A one-dimensional cluster ABCD with contact forces

The real line holds one particle A of mass 1, one particle B of mass 3, one particle C of mass 1 and a fixed centre D. H = Σpᵢ²/2mᵢ + Σgᵢⱼδ(xᵢ − xⱼ) over six pairs (ħ = 1), where g(AB) = 0, g(AC) = −2, g(AD) = −1, g(BC) = −1, g(BD) = −3 and g(CD) = −2. Is ABCD stable, and where is the bottom E of its spectrum?

Decimal bounds, including those on the margin of stability, are rounded outwards (lower ones down, upper ones up). Percentages come from the printed bounds.

A pair of reduced mass μ has the cusp exp(−κ|x|), with κ = −μg: κ(AB) = 0 × 3/4 = 0, κ(AC) = 2 × 1/2 = 1, κ(AD) = 1 × 1 = 1, κ(BC) = 1 × 3/4 = 3/4, κ(BD) = 3 × 3 = 9 and κ(CD) = 2 × 1 = 2. So AC is bound at −½ × 1 × 2 = −1, AD is bound at −½ × 1 × 1 = −1/2, BC is bound at −½ × 3/4 × 1 = −3/8, BD is bound at −½ × 9 × 3 = −27/2 and CD is bound at −½ × 2 × 2 = −2.

Share each particle's kinetic energy equally among its attractive pairs (two for A, two for B, three for C), which then have reduced masses μ(AC) = 6/5, μ(AD) = 2, μ(BC) = 2, μ(BD) = 6 and μ(CD) = 3. That gives E ≥ −Σμg²/2 = −187/5 = −37.4000.

Barta: E is at least the least Hψ/ψ of any positive ψ. The product ψ of the six cusps cancels every δ, and decays in each gap at the rate a = Σκ of the pairs spanning it. With vᵢ = −∂ᵢ ln ψ/mᵢ, the twelve orderings up to reflection have
ordering | a | v | Hψ/ψ = −Σ½mv² | probability, rounded to sum to 1
ABCD | 2, 47/4, 12 | −2, −13/4, −1/4, 0 | −143/8 | 0.0480
ABDC | 2, 47/4, 15/4 | −2, −13/4, 0, 15/4 | −199/8 | 0.1535
ACBD | 2, 15/4, 12 | −2, −7/4, −11/4, 0 | −119/8 | 0.1504
ACDB | 2, 15/4, 39/4 | −2, −7/4, 0, 13/4 | −155/8 | 0.1850
ADBC | 2, 12, 15/4 | −2, 0, 11/4, 15/4 | −163/8 | 0.1504
ADCB | 2, 12, 39/4 | −2, 0, 9/4, 13/4 | −163/8 | 0.0578
BACD | 39/4, 47/4, 12 | −13/4, −2, −1/4, 0 | −143/8 | 0.0098
BADC | 39/4, 47/4, 15/4 | −13/4, −2, 0, 15/4 | −199/8 | 0.0315
BCAD | 39/4, 12, 12 | −13/4, −9/4, 0, 0 | −147/8 | 0.0096
BDAC | 39/4, 15/4, 15/4 | −13/4, 0, 0, 15/4 | −183/8 | 0.0987
CABD | 15/4, 15/4, 12 | −15/4, 0, −11/4, 0 | −147/8 | 0.0802
CBAD | 15/4, 12, 12 | −15/4, −11/4, 0, 0 | −147/8 | 0.0251
The least value, in ABDC and BADC, proves E ≥ −199/8 = −24.8750. The probabilities go as 1/Πa, and averaging with their unrounded values gives E ≤ −208227/10376 ≤ −20.0681.

The v need not be a gradient. Squaring ∂ᵢ + mᵢvᵢ proves E ≥ −max Σ½mv² whenever the separation speeds of two neighbours, before and after their exchange, add up to at least −2g: 0 for AB, 4 for AC, 2 for AD, 2 for BC, 6 for BD and 4 for CD. The centre D keeps v = 0. The optimum rounds to this, with v reversed and negated in mirror images.
ordering | v | Σ½mv²
ABCD | −2.3, −3.39, −1.01, 0 | 20.3932
ABDC | −1.85, −3.08, 0, 2.99 | 20.4109
ACBD | −3.02, −2.52, −2.9, 0 | 20.3504
ACDB | −2.72, −2.14, 0, 3.1 | 20.404
ADBC | −1.81, 0, 2.92, 3.45 | 20.3789
ADCB | −2, 0, 1.86, 3.33 | 20.36315
BACD | −3.4, −2.31, −0.76, 0 | 20.29685
BADC | −3, −1.77, 0, 3.24 | 20.31525
BCAD | −3.41, −2.45, 0, 0 | 20.4434
BDAC | −3.03, 0, 0.23, 3.65 | 20.45905
CABD | −3.76, −0.26, −2.97, 0 | 20.33395
CBAD | −3.94, −2.9, −0.19, 0 | 20.39485
In ABDC, for instance, AB has −1.23 + 1.23 = 0 with BADC, BD has 3.08 + 2.92 = 6 with ADBC and DC has 2.99 + 1.01 = 4 with ABCD. Hence E ≥ −20.45905.

For an upper bound, let the rate in a gap depend freely on the two groups that it separates: a = 2.2 for A–BCD, 9.6 for B–ACD, 3.5 for C–ABD, 12.7 for D–ABC, 11.6 for AB–CD, 4.2 for AC–BD and 12 for AD–BC.
ordering | probability | v | Σ½mv² | contacts Σga
ABCD | 0.0460 | −2.2, −47/15, −1.1, 0 | 17.75 | −11.6 − 25.4 = −37
ABDC | 0.1668 | −2.2, −47/15, 0, 3.5 | 23.27 | −34.8 − 7 = −41.8
ACBD | 0.1270 | −2.2, −2, −17/6, 0 | 16.46 | −4.4 − 4.2 − 38.1 = −46.7
ACDB | 0.1680 | −2.2, −2, 0, 3.2 | 19.78 | −4.4 − 8.4 − 28.8 = −41.6
ADBC | 0.1612 | −2.2, 0, 17/6, 3.5 | 20.59 | −2.2 − 36 − 3.5 = −41.7
ADCB | 0.0588 | −2.2, 0, 2.4, 3.2 | 20.66 | −2.2 − 24 − 9.6 = −35.8
BACD | 0.0105 | −3.2, −2, −1.1, 0 | 17.97 | −23.2 − 25.4 = −48.6
BADC | 0.0382 | −3.2, −2, 0, 3.5 | 23.49 | −11.6 − 7 = −18.6
BCAD | 0.0102 | −3.2, −2.4, −0.7, 0 | 18.49 | −9.6 − 24 − 12.7 = −46.3
BDAC | 0.1056 | −3.2, 0, 0.7, 3.5 | 21.73 | −28.8 − 4.2 − 7 = −40
CABD | 0.0798 | −3.5, −0.7, −17/6, 0 | 18.41 | −7 − 38.1 = −45.1
CBAD | 0.0279 | −3.5, −17/6, −0.7, 0 | 18.41 | −3.5 − 12.7 = −16.2
The unrounded entries give E ≤ −20.1904, and sums of 3, 8 and 24 such functions give −20.2117, −20.2551 and −20.2738 (1.2 s).

Against E ≤ −20.2738, relative gaps are 84% for shared kinetic energy, 23% for Barta and 0.57% for the unrounded v, whose bound is −20.3889 (30 ms). Uncertified, the optimum's multipliers (and the trial state) give probability 0.196 (0.179) to ABDC, 0.178 (0.170) to ADBC and 0.150 (0.162) to ACDB, the trial state's three likeliest orderings, while ⟨δ⟩ is 1.55 (1.59) for AB, 1.65 (1.58) for AC, 1.75 (1.80) for AD, 2.51 (2.44) for BC, 9.15 (9.15) for BD and 2.88 (2.85) for CD.

The same bound on the fragments gives thresholds of at least −17.4738 for A + BCD, −29/2 for AC + BD, −14 for C + ABD, at least −4.6949 for B + ACD, −2 for AB + CD, at least −1.5076 for D + ABC and −7/8 for AD + BC. So ABCD is stable, by at least 2.8000, or about 14% of |E|.